Classical spins with Dzyaloshinskii–Moriya and compass terms on the bcc lattice, with J₁, D₁, J₂ and K₂

The infinite bcc lattice consists of the integer points (x, y, z) with all three coordinates even or all odd, with metric R² = x² + y² + z². Each site has a classical unit vector S in three dimensions, and each pair of class 1 has the energy J₁ S·S′ + D₁ n·(S×S′) and each pair of class 2 has the energy J₂ S·S′ + K₂(n·S)(n·S′). For the separation (x, y, z) from S to S′, n is the shortest integer vector along it.

class | R² | example | pairs per site
1 | 3 | (0,0,0) to (1,1,1) | 4
2 | 4 | (0,0,0) to (2,0,0) | 3

Bound the ground-state energy per site, E₀, for (J₁, D₁, J₂, K₂) = (3, 2, 3, 2), (1, −2, 2, −1), (1, 1, −3, −1) and (−5, −3, 2, 3).

Decimal bounds are rounded outwards (lower ones down, upper ones up). Gaps come from the printed bounds.

The Luttinger–Tisza method relaxes |S| = 1 on every site to ⟨|S|²⟩ = 1 on average. The energy is then a quadratic form in Fourier modes, so E₀ ≥ min λ(k), where λ is the lowest eigenvalue of Λ = ½ Σ M e^(ik·r), summed over the separations r, with M the matrix of a bond S·MS′. Here k·r = ux + vy + wz. The nonzero upper entries are
Λ(x,x) = 4J₁ cos u cos v cos w + J₂(cos 2u + cos 2v + cos 2w) + K₂ cos 2u
Λ(x,y) = 4D₁ i cos u cos v sin w
Λ(x,z) = −4D₁ i cos u sin v cos w
Λ(y,y) = 4J₁ cos u cos v cos w + J₂(cos 2u + cos 2v + cos 2w) + K₂ cos 2v
Λ(y,z) = 4D₁ i sin u cos v cos w
Λ(z,z) = 4J₁ cos u cos v cos w + J₂(cos 2u + cos 2v + cos 2w) + K₂ cos 2w

Symmetric points of the zone, with some exact eigenvalues, are:
k₁ = (0°, 0°, 0°): 4J₁ + 3J₂ + K₂ (×3)
k₂ = (180°, 0°, 0°): 3J₂ + K₂ − 4J₁ (×3)
k₃ = (90°, 90°, 0°): −J₂ − K₂ (×2), K₂ − J₂
k₄ = (90°, 90°, 90°): −3J₂ − K₂ (×3)

For (3, 2, 3, 2), the largest singular value of M is √21 in class 1 and 5 in class 2, so term by term E₀ ≥ −4·√21 − 3·5 ≥ −33.34.
In floating point, λ = 23, −1, −5, −11 at the symmetric points. The least found is −11, at k₄. A grid of N steps along each reciprocal period misses at most B(2π/N)²/8, where B sums bounds on Λ's second derivatives in those phases. With B = 66, the grids N = 8, 64, 8192 (refined only where needed, in interval arithmetic) each have the least λ = −11, and so prove E₀ ≥ −16.1, −11.080, −11.0001, in 0.5 s.
Coplanar spins with periods (2,2,0), (2,0,2), (0,2,2), pointing along [0,−1,0] at (0,0,0); [0,1,0] at (2,0,0); [1,0,0] at (1,1,1); [−1,0,0] at (3,1,1), have energies per site, coupling by coupling, of (0, 0, −9, −2) and E = −11. So −11.0001 ≤ E₀ ≤ −11. Relative to the size of the upper bound, the gaps were 203% (terms) and 0.00091% (Luttinger–Tisza, all from the grid and rounding).

For (1, −2, 2, −1), the largest singular value of M is √13 in class 1 and 2 in class 2, so term by term E₀ ≥ −4·√13 − 3·2 ≥ −20.43.
Here λ = 9, 1, −3, −5 at the symmetric points. The least found is −7.4961, at k = (104.2°, 0°, 0°). With B = 42, the grids N = 8, 64, 8192 have the least λ = −7.1810, −7.4932, −7.49609, and so prove E₀ ≥ −10.5, −7.544, −7.4961, in 1 s.
Coplanar spins, optimized in the 7-site cell with periods (2,0,0), (0,2,0), (1,1,7) (directions not listed), have energies (−0.8901, −7.7994, 2.1981, −1) and E ≤ −7.4914. Coplanar spins at azimuth k·r on the site at r, with k = (104.2°, 0°, 0°), all at polar angle 90° (as whenever none is given), turning right-handedly about (1,0,0) and averaged over a common phase, have energies (−0.98123, −7.75556, 2.24070, −1) and E ≤ −7.4960. So −7.4961 ≤ E₀ ≤ −7.4960. The gaps were 173% (terms) and 0.0013% (Luttinger–Tisza, all from the grid and rounding).

For (1, 1, −3, −1), the largest singular value of M is 2 in class 1 and 4 in class 2, so term by term E₀ ≥ −4·2 − 3·4 = −20.
Here λ = −6, −14, 2, 10 at the symmetric points. The least found is −14.4980, at k = (165.6°, 0°, 0°). With B = 39, the grids N = 8, 64, 8192 have the least λ = −14, −14.4917, −14.4980, and so prove E₀ ≥ −17.1, −14.539, −14.4981, in 0.6 s.
Coplanar spins, optimized in the 7-site cell with periods (2,0,0), (0,2,0), (1,1,7) (directions not listed), have energies (−3.60388, −1.73553, −7.87047, −1) and E ≤ −14.2098. Coplanar spins with k = (180°, 0°, 14.4°), turning right-handedly about (0,0,1) and averaged over a common phase, have energies (−3.8743, −0.9948, −8.6289, −1) and E ≤ −14.4980. So −14.4981 ≤ E₀ ≤ −14.4980. The gaps were 38% (terms) and 0.00069% (Luttinger–Tisza, all from the grid and rounding).

For (−5, −3, 2, 3), the largest singular value of M is √52 in class 1 and 5 in class 2, so term by term E₀ ≥ −4·√52 − 3·5 ≥ −43.85.
Here λ = −11, 29, −5, −9 at the symmetric points. The least found is −16.3484, at k = (27°, 27°, 27°). With B = 87, the grids N = 8, 64, 8192 have the least λ = −15.8525, −16.3405, −16.34839, and so prove E₀ ≥ −22.6, −16.446, −16.3484, in 2 s.
Coplanar spins, optimized in the 6-site cell with periods (1,1,1), (1,−1,1), (6,0,−6) (directions not listed), have energies (−14.9872, −7.3288, 3.9949, 2.2004) and E ≤ −16.1207. Coplanar spins with k = (27°, 27°, 27°), turning right-handedly about (1,1,1) and averaged over a common phase, have energies (−14.14727, −7.49118, 3.52671, 1.76336) and E ≤ −16.3483. So −16.3484 ≤ E₀ ≤ −16.3483. The gaps were 168% (terms) and 0.00061% (Luttinger–Tisza, all from the grid and rounding).